23 free fermions in a floor plan of ten rectangles

· · A · ·
B C D E ·
F G H I J

The lettered columns are 2, 1, 1, 3 and 3 wide, and the rows, from the top, 2, 1 and 1 high. Spinless fermions fill the lowest 23 levels λₙ of the continuum −∇² in their union, which has hard walls. Bound each level and the total energy. Which level is sin πx sin πy?

Bounds are rounded outwards (lower ones down, upper ones up). Gaps and percentages come from the printed bounds.

With area 19, the Li–Yau bound on the sum is 2π×23²/19 ≥ 174.9. Cutting the region into rectangles, and freeing each side that isn't entirely wall, lowers every level. A rectangle's levels are π² times the sum of (half-waves/length)² along x and y:

piece | size | hard on | levels/π²
A | 1×2 | left, right, top | 1 + (1/4)² = 17/16; 1 + (3/4)² = 25/16; too high: 1 + (5/4)² = 41/16
BCFG | 3×2 | left, bottom, top | (1/6)² + (1/2)² = 5/18; (1/2)² + (1/2)² = 1/2; (5/6)² + (1/2)² = 17/18; (1/6)² + 1 = 37/36; (1/2)² + 1 = 5/4; (7/6)² + (1/2)² = 29/18; (5/6)² + 1 = 61/36; too high: (1/6)² + (3/2)² = 41/18
DH | 1×2 | bottom | 0 + (1/4)² = 1/16; 0 + (3/4)² = 9/16; 1 + (1/4)² = 17/16; 0 + (5/4)² = 25/16; 1 + (3/4)² = 25/16; too high: 1 + (5/4)² = 41/16
EI | 3×2 | bottom, top | 0 + (1/2)² = 1/4; (1/3)² + (1/2)² = 13/36; (2/3)² + (1/2)² = 25/36; 0 + 1 = 1; (1/3)² + 1 = 10/9; 1 + (1/2)² = 5/4; (2/3)² + 1 = 13/9; too high: 1 + 1 = 2
J | 3×1 | right, bottom, top | (1/6)² + 1 = 37/36; (1/2)² + 1 = 5/4; (5/6)² + 1 = 61/36; too high: (7/6)² + 1 = 85/36

Hard partitions raise every level:

piece | size | levels/π²
A | 1×2 | 1 + (1/2)² = 5/4; 1 + 1 = 2; too high: 1 + (3/2)² = 13/4
BCDEFGHI | 7×2 | (1/7)² + (1/2)² = 53/196; (2/7)² + (1/2)² = 65/196; (3/7)² + (1/2)² = 85/196; (4/7)² + (1/2)² = 113/196; (5/7)² + (1/2)² = 149/196; (6/7)² + (1/2)² = 193/196; (1/7)² + 1 = 50/49; (2/7)² + 1 = 53/49; (3/7)² + 1 = 58/49; 1 + (1/2)² = 5/4; (4/7)² + 1 = 65/49; (5/7)² + 1 = 74/49; (8/7)² + (1/2)² = 305/196; (6/7)² + 1 = 85/49; (9/7)² + (1/2)² = 373/196; 1 + 1 = 2; (1/7)² + (3/2)² = 445/196; (10/7)² + (1/2)² = 449/196; too high: (8/7)² + 1 = 113/49
J | 3×1 | (1/3)² + 1 = 10/9; (2/3)² + 1 = 13/9; 1 + 1 = 2; too high: (4/3)² + 1 = 25/9

Crouzeix–Raviart levels μₙ on triangles of diameter at most h give 1/λₙ ≤ 1/μₙ + (0.1893h)² (Liu). This proves λ₂₈ ≥ 24.6, which lets the Lehmann–Goerisch method turn 27 piecewise polynomial Ritz functions into lower bounds. Level by level, there are four lower bounds and two upper ones:

n | ≥ cut | ≥ enclosing 10×4 box | ≥ Liu | ≥ Lehmann | ≤ Ritz | ≤ partitioned
1 | 0.61 | 0.71 | 2.51 | 2.5332 | 2.5333 | 2.67
2 | 2.46 | 1.01 | 3.23 | 3.2487 | 3.2488 | 3.28
3 | 2.74 | 1.50 | 4.08 | 4.1109 | 4.1110 | 4.29
4 | 3.56 | 2.19 | 5.53 | 5.5783 | 5.5784 | 5.70
5 | 4.93 | 2.56 | 7.08 | 7.1505 | 7.1507 | 7.51
6 | 5.55 | 2.86 | 8.78 | 8.9205 | 8.9207 | 9.72
7 | 6.85 | 3.08 | 9.20 | 9.3144 | 9.3146 | 10.08
8 | 9.32 | 3.35 | 10.34 | 10.4655 | 10.4656 | 10.68
9 | 9.86 | 4.04 | 10.61 | 10.7320 | 10.7321 | 10.97
10 | 10.14 | 4.16 | 10.83 | 10.9651 | 10.9652 | 11.69
11 | 10.14 | 4.93 | 11.48 | 11.6228 | 11.6230 | 12.34
12 | 10.48 | 5.45 | 11.97 | 12.1217 | 12.1218 | 12.34
13 | 10.48 | 5.65 | 12.65 | 12.8149 | 12.8151 | 13.10
14 | 10.96 | 5.94 | 13.17 | 13.3500 | 13.3502 | 14.26
15 | 12.33 | 6.02 | 14.12 | 14.3272 | 14.3274 | 14.91
16 | 12.33 | 6.43 | 14.76 | 14.9937 | 14.9942 | 15.36
17 | 12.33 | 6.93 | 16.00 | 16.2413 | 16.2420 | 17.13
18 | 14.25 | 7.13 | 16.50 | 16.7819 | 16.7829 | 18.79
19 | 15.42 | 7.30 | 17.31 | 17.6035 | 17.6046 | 19.74
20 | 15.42 | 8.01 | 18.60 | 18.9380 | 18.9410 | 19.74
21 | 15.42 | 8.61 | 19.39 | 19.7369 | 19.7398 | 19.74
22 | 15.90 | 8.78 | 20.93 | 21.3644 | 21.3713 | 22.41
23 | 16.72 | 9.10 | 21.17 | 21.6214 | 21.6303 | 22.61

Below, bracketing sums the cut and partitioned columns, and the finer Liu row and the last row sum theirs. The other rows are separate runs. Rows with a polynomial degree use Lehmann–Goerisch and Ritz, on meshes that are plain or graded towards the re-entrant corners. Liu's totals are compared with the last upper bound.

method | size | total ≥ | total ≤ | gap/upper | time
bracketing | 5 and 3 pieces | 228 | 300 | 24% | –
Liu, h = 0.56 | 496 edges | 230.7 | – | 19% | 80 ms
Liu, h = 0.14 | 8320 edges | 280.2 | – | 1.5% | 1.1 s
degree 2 | 145 functions | no bound, as Ritz value 27 is 28.08 | 310.5 | – | 9 ms
degree 3 | 349 functions | 260 | 287 | 9.4% | 30 ms
degree 3, graded | 673 functions | 266 | 287 | 7.3% | 60 ms
degree 5, graded | 2861 functions | 284.536 | 284.564 | 0.0098% | 0.2 s

The function sin πx sin πy vanishes on every grid line, so 2π² = 19.739… is an exact level. Only the enclosure of λ₂₁ contains it, so it is that level, and simple. It has 19 nodal domains, where Courant's theorem allows 21.